Ising star of four spins with a mode that stretches one bond and shortens another

With Pauli matrices X, Y, Z, and no cut-off on the quanta, whose energy is the unit,
H = h + a†a + gV(a + a†), g = 0.5,
h = X₁ + X₂ + X₃ + X₄ − 0.25(Z₁Z₂ + Z₁Z₃ + Z₁Z₄),
V = Z₁Z₃ − Z₁Z₄.
Enclose the lowest energy E.

Bounds are rounded outwards (lower ones down, upper ones up). Gaps come from the printed numbers.

h has the lowest level −4.047. With |A|² = A†A, dropping |a + gV|² leaves h − 0.25V² ≥ −4.599, where
V² = 2 − 2Z₃Z₄.
The bound ignores the commutators
C = [h, V] = −2i(Y₁Z₃ + Z₁Y₃ − Y₁Z₄ − Z₁Y₄),
D = [V, C] = −8X₁ − 4(X₃ + X₄) + 8X₁Z₃Z₄,
C†C = 16 + 8(X₁X₃ + X₁X₄ − Y₃Y₄ − Z₃Z₄).

Eigenstates have ⟨[H, Va]⟩ = ⟨(C − V)a − gV²⟩ = 0. Adding cg times this and its adjoint turns the square into |a + g(1 − c)V − gcC|², and leaves h − g²[(1 + c²)V² − c(1 − c)D + c²C†C]. Its lowest level, a lower bound on E for any c, is at least −4.414 at c = 0.05, −4.295 at 0.1, −4.243 at 0.15, −4.256 at 0.2 and −4.332 at 0.25 (near the best of eleven values tried, 10 ms in all). For c = 0.15 the operator is
h − 0.255625V² + 0.031875D − 0.005625C†C = −0.60125 + 0.745X₁ + X₂ + 0.8725(X₃ + X₄) − 0.25(Z₁Z₂ + Z₁Z₃ + Z₁Z₄) − 0.045(X₁X₃ + X₁X₄ − Y₃Y₄) + 0.55625Z₃Z₄ + 0.255X₁Z₃Z₄.

The adiabatic bound works with the coordinate q = (a + a†)/2 instead. The zero-point energy of an oscillator of frequency κ gives a†a ≥ (1 − κ²)q² − (1 − κ)/2, and what is left can be minimized at each q. The lowest level of h + qV is concave in q, so it lies above its chords, and its slope is at most 2 in size. At q = 0, ±0.2, …, ±1.2 it is at least −4.048, −4.067, −4.126, −4.223, −4.36, −4.533, −4.741. With κ = 0.65 the worst piece is −2.341 − 2q + 0.5775q² − 0.175, at q ≈ 1.732, so E ≥ −4.248. A finer and wider grid gives −4.198 at κ = 0.7, and a coherent state at q = 0 gives E ≤ −4.047.

Ritz gives −4.145 with 1 quantum, −4.1591 with 2 and −4.161906 with 4. From below, E ≥ x if every 16×16 pivot Fₙ = h + n − x − (n + 1)g²VFₙ₊₁⁻¹V is positive, where a completed square shows Fₙ ≥ n/2 for large n. With that and Ritz at 17 quanta, E is in [−4.1619551, −4.1619550] (50 ms). Relative to the shift from h's level (≈ 0.115) the gaps are 380% (square), 70% (commutator) and 31% (adiabatic).

uncertified means | h | V² | D | C†C
lowest level at c = 0 | −3.99 | 2.45 | 17.47 | 31.30
at c = 0.15 | −4.03 | 2.23 | 16.73 | 31.53
Ritz state, with ⟨a†a⟩ ≈ 0.046 | −3.93 | 2.13 | 15.32 | 31.61

As g varies, with the lower bounds on the left:
g | square | commutator (c) | adiabatic (κ) | E | coherent state
0.125 | −4.078 | −4.059 (0.15) | −4.058 (0.98) | [−4.054, −4.053] | −4.047
0.25 | −4.174 | −4.093 (0.15) | −4.083 (0.93) | [−4.073, −4.072] | −4.047
0.375 | −4.342 | −4.153 (0.15) | −4.123 (0.85) | [−4.107, −4.106] | −4.047
0.5 | −4.599 | −4.243 (0.15) | −4.198 (0.7) | [−4.162, −4.161] | −4.047
0.75 | −5.448 | −4.550 (0.15) | −4.553 (0.2) | [−4.410, −4.409] | −4.108
1 | −6.850 | −5.887 (0.1) | −5.899 (0.05) | [−5.461, −5.460] | −5.413